Exactly solvable pieces for the spin-1/2 Heisenberg model on the doubly decorated honeycomb lattice, J = (1, 1)

Spins 1/2 sit on the infinite honeycomb lattice with two extra sites in a row on every bond. Its 2D cell has eight sites (A1, A2, B1 to B6), and B6(−1,0) is B6 shifted by (−1,0) cells. Each cell's nine bonds form two symmetry classes:
class 1, J₁ = 1: A1–B1, A1–B2, A1–B3, A2–B4, A2–B5, A2–B6 (making three-arm stars)
class 2, J₂ = 1: B1–B4, B2–B6(−1,0), B3–B5(0,−1) (making dimers)
H = Σ J Sᵢ·Sⱼ counts each bond once, with ħ = 1. Bound the ground-state energy per site, e.

Decimal bounds are rounded outwards (lower ones down, upper ones up). Gaps and percentages come from the printed numbers.

Let cₖ be the mean of ⟨S·S⟩ over class k. The classes have 3/4 and 3/8 bonds per site, so e = (3/4)c₁ + (3/8)c₂. An operator inequality on a small piece, averaged over its symmetry copies, constrains c₁ and c₂ in any state. Minimizing e under such constraints gives a lower bound. A piece's sites are numbered as listed, and a sum of spins shares its letter with its quantum number.

Single bonds allow −3/4 ≤ c₁, c₂ ≤ 1/4, so e ≥ −27/32, with the optimum c = (−3/4, −3/4).

Stars.
(a) On the two-arm star {B1, A1, B4}, K = S₂+S₃ and T = S₁+K give S₁·K = (1/2)T(T+1) − (1/2)K(K+1) − 3/8, with minimum −1 at (K, T) = (1, 1/2) (next 0 at (0, 1/2), then 1/2 at (1, 3/2)). Its bonds 1–2 (class 1) and 1–3 (class 2) give c₁ + c₂ ≥ −1, which the last optimum's −3/2 violates.
(b) On the three-arm star {A1, B1, B2, B3}, K = S₂+S₃+S₄ and T = S₁+K give S₁·K = (1/2)T(T+1) − (1/2)K(K+1) − 3/8, with minimum −5/4 at (K, T) = (3/2, 1) (next −3/4 at (1/2, 0), then 1/4 at (1/2, 1)). Its three bonds of class 1 give 3c₁ ≥ −5/4, which the last optimum's −9/4 violates.
By (a) and (b), e = (3/8)(c₁ + c₂) + (1/8)(3c₁) ≥ −3/8 − 5/32 = −17/32, now at c = (−5/12, −7/12).

Trial states give upper bounds.
Put A2, B1, B2 and B3 down and A1, B4, B5 and B6 up in every cell. Then 6 of 6 and 3 of 3 bonds are antiparallel, so c = (−1/4, −1/4) and e ≤ −9/32 = −0.28125.
On each antiparallel bond, with i up and j down, now apply exp(−2iθ SˣᵢSʸⱼ), and write s = sin θ, u = cos θ. These gates commute, and a partner of spin S shortens a site's mean spin by u^(2S). Summing 2S over a site's partners gives m = 3 (A1, A2) and 2 (B1, B2, B3, B4, B5, B6). With g = uᵐ⁻¹, a gated bond's ⟨S·S⟩ is multiplied by gᵢgⱼ + s(gᵢ + gⱼ):
  c₁ = −(1/4)u³ − (1/4)su − (1/4)su²
  c₂ = −(1/4)u² − (1/2)su
At s = 0.46, c ≈ (−0.3678, −0.4013) and e ≤ −0.4263.
Or isolate the bonds {A1, B2}, {A2, B6}, {B1, B4} and {B3, B5(0,−1)}, repeated in every cell. Rotation-averaged ground states make all other bonds vanish. So e ≤ (−4 × 3/4)/8 = −3/8 = −0.375.

Each row keeps the pieces above it, except in the last column. Gaps run from the exact fractions above to the −0.4263 of the gated state, relative to its magnitude.
pieces added | inequalities kept for these pieces (the strongest for each left side) | e ≥ | gap | e ≥ from these and single bonds
single bonds | 4 | −0.8438 | 98% | −0.8438
stars | 2 | −0.5313 | 25% | −0.5313

So −0.5313 ≤ e ≤ −0.4263. The gated state leaves slack 0.2309 in (a) and 0.1466 in (b). Multiplied by 3/8 and 1/8, that is 82.5% and 17.5% of the gap of 0.1050. With e ≤ −0.4263, the inequalities above force −0.417 ≤ c₁ ≤ −0.193; c₂ ≤ −0.303. Separable pairs have c₂ ≥ −1/4, so there are entangled bonds in class 2.